Finite-size gap criteria for a 5-state chain with a matrix-product ground state

On an infinite chain with the states |0⟩, |1⟩, |2⟩, |3⟩, |4⟩, Ω has amplitudes ⋯A(s₁)A(s₂)⋯, where
A(0) = [[0,2,0], [0,0,1], [3,0,0]]
A(1) = [[0,1,0], [0,0,0], [−2,0,0]]
A(2) = [[0,0,0], [1,0,0], [0,1,0]]
A(3) = [[0,0,1], [1,0,0], [0,−2,0]]
A(4) = [[2,0,0], [0,−3,0], [0,0,1]]
In H = Σhᵢ, each h projects 2 adjacent sites on the kernel of their density matrix in Ω. Bound the bulk gap Δ.

All bounds are rounded outwards (lower ones down, upper ones up). The percentage after “at least” comes from the printed bounds, and is rounded down.

The entries of A(s₁)A(s₂) give the 2-site states that occur in Ω:
(1,1): 2|02⟩ + 2|03⟩ + |12⟩ + |13⟩ + 3|30⟩ − 2|31⟩ + 4|44⟩
(1,2): −6|04⟩ − 3|14⟩ + |32⟩ − 2|33⟩ + 4|40⟩ + 2|41⟩
(1,3): 2|00⟩ + |10⟩ + |34⟩ + 2|43⟩
(2,1): 3|00⟩ − 2|01⟩ + 2|24⟩ + 2|34⟩ − 3|42⟩ − 3|43⟩
(2,2): |02⟩ − 2|03⟩ + 2|20⟩ + |21⟩ + 2|30⟩ + |31⟩ + 9|44⟩
(2,3): |04⟩ + |23⟩ + |33⟩ − 3|40⟩
(3,1): 6|04⟩ − 4|14⟩ + |22⟩ + |23⟩ − 2|32⟩ − 2|33⟩ + 3|40⟩ − 2|41⟩
(3,2): 6|00⟩ + 3|01⟩ − 4|10⟩ − 2|11⟩ − 3|24⟩ + 6|34⟩ + |42⟩ − 2|43⟩
(3,3): 3|03⟩ − 2|13⟩ + |20⟩ − 2|30⟩ + |44⟩
They span 9 of 25 dimensions. Products of length 2 span all 3×3 matrices and 3 sites have exactly 9 zero-energy states. So on any longer stretch those differ only by their end indices, and Ω is the infinite chain's only one. The range of h is the orthogonal complement, spanned by these vectors:
|01⟩ + |24⟩; |00⟩ − |10⟩ + |11⟩ + |24⟩ − |34⟩ + |42⟩; |00⟩ + |01⟩ + |10⟩ + 2|11⟩ − |24⟩ − |34⟩ − |43⟩; |00⟩ − 2|11⟩ − |24⟩ − 2|34⟩ − |42⟩; |01⟩ − 3|10⟩ + 2|11⟩ − |24⟩ − |34⟩ − 4|42⟩ + 2|43⟩
|02⟩ + |13⟩ + |21⟩ − |30⟩; |02⟩ − 2|21⟩ + |31⟩; 2|12⟩ − |21⟩ + |31⟩; |02⟩ − |03⟩ − 2|13⟩ − |20⟩ − |31⟩; |03⟩ − |12⟩ − |20⟩ + |30⟩ + 2|31⟩; |02⟩ − |12⟩ + 3|20⟩ + |30⟩ − |44⟩
|14⟩ + |22⟩ + |23⟩ − |32⟩ − |33⟩ + |41⟩; |23⟩ + 2|33⟩ + |40⟩; 2|22⟩ + 2|32⟩ − |41⟩; |04⟩ − 2|22⟩ + 2|32⟩ − |33⟩ + |41⟩; |04⟩ + |22⟩ − |23⟩ + 3|41⟩

H² is H plus anticommutators, and only those of overlapping terms can be negative. Projectors obey {h₁,h₂} ≥ −c(h₁ + h₂), where c² is the largest eigenvalue x < 1 of h₁h₂. Its distinct blocks with such an x above 0:
On the 41 states connected to |000⟩ h₁ and h₂ have ranks 26 and 26; x = 0.798
On the 42 states connected to |002⟩ h₁ and h₂ have ranks 27 and 27; x = 0.869
On the 42 states connected to |004⟩ h₁ and h₂ have ranks 27 and 27; x = 0.887
So c ≤ 0.942: H² ≥ (1 − 2c)H has coefficient −0.884 and fails.

Finite-size criteria. Let εₘ be the least nonzero level of m consecutive terms. Here ε₃ ≥ 0.0600, so for weights wⱼ the translates of (Σwⱼhⱼ)² sum to at least ε₃(Σwⱼ)²H/3, by Cauchy–Schwarz. That sum counts the products of terms n apart with weight qₙ = Σwⱼwⱼ₊ₙ. Compared with q₁H², it lacks only products of commuting terms, which are ≥ 0, and h² = h bounds its excess.
Knabe's flat weights: w = (1, 1, 1), q = (3, 2, 1), so 2H² + H ≥ (3²/3)·0.0600H, which is empty unless ε₃ > 1/3.
Gosset and Mozgunov's j(m + 1 − j): w = (3, 4, 3), q = (34, 24, 9), so 24H² + 10H ≥ (10²/3)·0.0600H, which is empty unless ε₃ > 3/10.

The transfer map E(X) = ΣA(s)XA(s)ᵀ is [[4,5,1], [2,9,1], [13,5,1]] on X₁₁,X₂₂,X₃₃ and [[−6,2,1], [−1,−3,3], [4,−2,2]] on X₁₂,X₂₃,X₃₁ (likewise transposed). From (x + 1)(x − 3)(x − 12)(x³ + 7x² + 4x − 42)² = 0 its top eigenvalue is λ = 12, with left eigenvector L = diag(7, 15, 2) and right R = diag(4, 5, 7). The next in modulus is 4.64e^(±0.92πi), so the correlation length is 1.05.

One site has density matrix [[317,22,0,0,0], [22,67,0,0,0], [0,0,70,40,0], [0,0,40,149,0], [0,0,0,0,801]]/1404. A single mode Σₓe^(ikx)(Oₓ − ⟨O⟩)Ω is orthogonal to Ω, so Δ is at most its energy f/S, where f and S are the Fourier sums over all x of ⟨O₀†HOₓ⟩ and of the connected Cₓ = ⟨O₀†Oₓ⟩. Cₓ and S come from unrounded values. The 9 best distinct bounds from the |s⟩⟨t|, with k the best multiple of π/2 or π/3 for each O:
O | ⟨O⟩ | C₀, C₁, C₂ | f | k | S | Δ ≤
|0⟩⟨1| | 11/702 | 0.0475, −0.00737, −0.00147 | 0.0339 − 0.00487 cos k | π | 0.0599 | 0.648
|0⟩⟨2| | 0 | 35/702, 25/2808, 1/1404 | 0.0279 + 0.00460 cos k | 0 | 0.0698 | 0.466
|0⟩⟨3| | 0 | 149/1404, −1/78, −0.00755 | 0.07335 − 0.009400 cos k | 2π/3 | 0.1295 | 0.603
|0⟩⟨4| | 0 | 89/156, −337/5616, 0.00961 | 0.2919 − 0.01066 cos k | π | 0.6995 | 0.433
|4⟩⟨0| | 0 | 317/1404, −337/5616, 0.00961 | 0.1175 − 0.01380 cos k | π | 0.3547 | 0.371
|4⟩⟨1| | 0 | 67/1404, −73/8424, 1/144 | 0.0255 − 0.00427 cos k | π | 0.0926 | 0.322
|4⟩⟨2| | 0 | 35/702, −5/216, 56/3159 | 0.0211 − 0.00150 cos k | π | 0.173 | 0.131
|4⟩⟨3| | 0 | 149/1404, −191/8424, −0.00368 | 0.05575 − 0.01260 cos k | 2π/3 | 0.1446 | 0.430
|4⟩⟨4| | 89/156 | 0.245, 0.0625, 0.0163 | 0.195 + 0.0375 cos k | 0 | 0.413 | 0.563
Optimizing a plane wave of one tensor B that replaces the A's on 1, 2, 3 sites (36, 180, 900 parameters, 6 s) gives Δ ≤ 0.0423, 0.0347, 0.0338 at k = π.

The lower bounds from each length follow, but no length makes a finite-size criterion positive. A semidefinite program also looks for a γ for which H² − γH splits into positive m-term pieces and positive distant products, so Δ ≥ γ.
m | largest matrix | εₘ ≥ | unknowns in the program | γ | seconds
2 | 42 | 0.0582 | 51 | fails (≈ −0.61) | 0.07
3 | 209 | 0.0600 | 2301 | fails (≈ −0.0024) | 6

So Δ ≤ 0.0338, and none of these lower bounds is positive. The level ε₃ exceeds Δ by at least 77%.